Magnetization steps of spins 3/2 on a 10-site fragment of the face-centred cubic lattice

All 10 sites have spin s = 3/2. H = Σ J Sᵢ·Sⱼ over 15 bonds:
J = 1 on 1–2, 1–4, 2–4, 3–4, 3–5, 3–7, 4–6, 4–7, 4–8, 5–7, 6–8, 7–8, 7–9, 7–10, 9–10
Bound the lowest energy E(S) of each total spin. With M the total Sᶻ, which M are provably the ground state's in H − hM?

Bounds on E(S) are rounded outwards (lower ones down, upper ones up), and the largest ε is rounded up. Gaps, steps and percentages come from the printed numbers.

The polarized state has E(15) = 15×2.25 = 33.75. A magnon Σ uᵢS⁻ᵢ lowers this by ε if εuᵢ = Σⱼ J sⱼ(uᵢ − uⱼ). Here Σⱼ J sⱼ is 3 on {1,2,5,6,9,10}, 4.5 on {3,8} and 9 on {4,7}, which leads to ε(ε − 9/2)²(ε³ − (33/2)ε² + (297/4)ε − 675/8)(ε⁴ − (39/2)ε³ + (441/4)ε² − (1647/8)ε + 891/8) = 0. The largest ε is the top root of ε⁴ − (39/2)ε³ + (441/4)ε² − (1647/8)ε + 891/8, just under 11.2461. With each spin split into 2s spins 1/2, magnons are bosons whose hard cores and SᶻSᶻ repulsion (J > 0) only raise the energy, so E(15 − k) ≥ 33.75 − 11.2461k, and ε is the saturation field.

For S = 9, split H − 2.7M into solvable pieces, whose minima add up to a lower bound. S(A) sums the spins on the sites A, and a ⊗ b → c gives the sizes of two spins and of their sum. M′ is a piece's own M:
  0.4 S₁·S₂ − 1.2M′ is least at 3/2 ⊗ 3/2 → 2: 0.4×(−0.75) − 1.2×2 = −2.7; likewise S₉·S₁₀
  0.5 S₃·S₅ − 1.5M′ is least at 3/2 ⊗ 3/2 → 2: 0.5×(−0.75) − 1.5×2 = −3.375; likewise S₆·S₈
  0.1 S₄·S(1,3,6) is least at 3/2 ⊗ 9/2 → 3: 0.1×(−8.25) = −0.825; likewise S₄·S(2,3,6), S₇·S(5,8,9) and S₇·S(5,8,10)
  0.3 S₄·S(1,2,3,6) is least at 3/2 ⊗ 6 → 9/2: 0.3×(−10.5) = −3.15; likewise S₇·S(5,8,9,10)
  0.3 S(1,2,4)² − 1.5M′ is least at spin 3/2: 0.3×3.75 − 1.5×(3/2) = −1.125; likewise S(7,9,10)²
  0.25 S(3,4,7)² is least at spin 1/2: 0.25×0.75 = 0.1875; likewise S(4,7,8)²
  0.25 S(3,5,7)² − 1.2M′ is least at spin 3/2: 0.25×3.75 − 1.2×(3/2) = −0.8625; likewise S(4,6,8)²
Bonds in several pieces get their full J: 0.6 + 0.4 = 1 on 1–2; 0.6 + 0.3 + 0.1 = 1 on 1–4; 0.5 + 0.3 + 2×0.1 = 1 on 3–4, 4–6; 2×0.5 = 1 on 3–5, 3–7, 4–7 (and bonds equivalent by symmetry). The pieces' fields total 1.5 + 1.2 = 2.7 on every site. Subtract the squares' s(s+1) terms, 18. The sum is −2×2.7 − 2×3.375 − 4×0.825 − 2×3.15 − 2×1.125 + 2×0.1875 − 2×0.8625 − 18 = −43.35, so at M = S, E(S) ≥ −43.35 + 2.7S.

A moment bound minimizes ⟨H⟩ requiring only ⟨O†O⟩ ≥ 0 for spin polynomials O of a given degree (at degree 3, scalars and vectors on connected sites), and that S² acts as S(S+1) in the moments used. From degree 2 it also uses two facts about a sector's lowest state: ⟨[H, Sᵢ·Sⱼ×Sₖ]⟩ = 0, and ⟨[O, [H, O]]⟩ ≥ 0 for O = Σ c Sᵢ·Sⱼ. At S = 9 the sizes are 17 (<0.1 s), 290 (0.3 s) and 1188 (2 s) moments. Certified bounds on E(S), with the pieces retuned for each S:
S | multiplets | magnons ≥ | pieces ≥ | degree 1 ≥ | degree 2 ≥ | degree 3 ≥ | trial ≤
14 | 9 | 22.503 | 21.625 | −0.476 | 22.447 | 22.503 | 22.504
13 | 45 | 11.257 | 10.333 | −8.401 | 12.290 | 12.424 | 12.426
12 | 165 | 0.011 | 0.984 | −14.826 | 3.312 | 3.560 | 3.564
11 | 485 | −11.235 | −7.481 | −19.197 | −4.211 | −3.994 | −3.990
10 | 1197 | −22.481 | −13.719 | −21.510 | −10.320 | −10.188 | −10.184
9 | 2553 | −33.727 | −18.938 | −23.449 | −14.961 | −14.884 | −14.881
8 | 4785 | −44.973 | −21.750 | −25.159 | −17.014 | −16.807 | −16.529
7 | 7965 | −56.219 | −24.000 | −26.639 | −18.808 | −18.527 | −18.205
6 | 11,845 | −67.465 | −25.875 | −27.885 | −20.370 | −20.052 | −19.870
5 | 15,753 | −78.711 | −27.750 | −28.893 | −21.697 | −21.369 | −21.299
4 | 18,657 | −89.958 | −28.750 | −29.656 | −22.783 | −22.464 | −22.271
3 | 19,425 | −101.204 | −29.750 | −30.165 | −23.620 | −23.325 | −23.078
2 | 17,225 | −112.450 | −29.750 | −30.413 | −24.192 | −23.935 | −23.773
1 | 11,925 | −123.696 | −29.750 | −30.389 | −24.485 | −24.281 | −24.229
0 | 4269 | −134.942 | −29.750 | −30.001 | −24.472 | −24.369 | −24.363

Relative to the spectrum's width, about 33.75 + 24.363 = 58.113, the worst gaps to the trial energies are 190% for magnons (at S = 0), 11% for pieces (at S = 3), 40% for degree 1 (at S = 14), 1.0% for degree 2 (at S = 7) and 0.55% for degree 3 (at S = 7).

M = S is lowest wherever its trial energy − hS is below the lower bound − hS′ of every other spin S′. That proves these steps below saturation:
  M = 0 between h = 0 and −24.281 + 24.363 = 0.082
  M = 1 between h = −24.229 + 24.369 = 0.14 and −23.935 + 24.229 = 0.294
  M = 5 between h = −21.299 + 22.464 = 1.165 and −20.052 + 21.299 = 1.247
  M = 9 between h = −14.881 + 16.807 = 1.926 and −10.188 + 14.881 = 4.693
  M = 10 between h = −10.184 + 14.884 = 4.7 and −3.994 + 10.184 = 6.19
  M = 11 between h = −3.99 + 10.188 = 6.198 and 3.56 + 3.99 = 7.55
  M = 12 between h = 3.564 + 3.994 = 7.558 and 12.424 − 3.564 = 8.86
  M = 13 between h = 12.426 − 3.56 = 8.866 and 22.503 − 12.426 = 10.077
  M = 14 between h = 22.504 − 12.424 = 10.08 and 33.75 − 22.504 = 11.246
The widest of these, at 3/5 of the full M, spans 25% of the saturation field. The table leaves M = 2, 3, 4, 6, 7 and 8 undecided.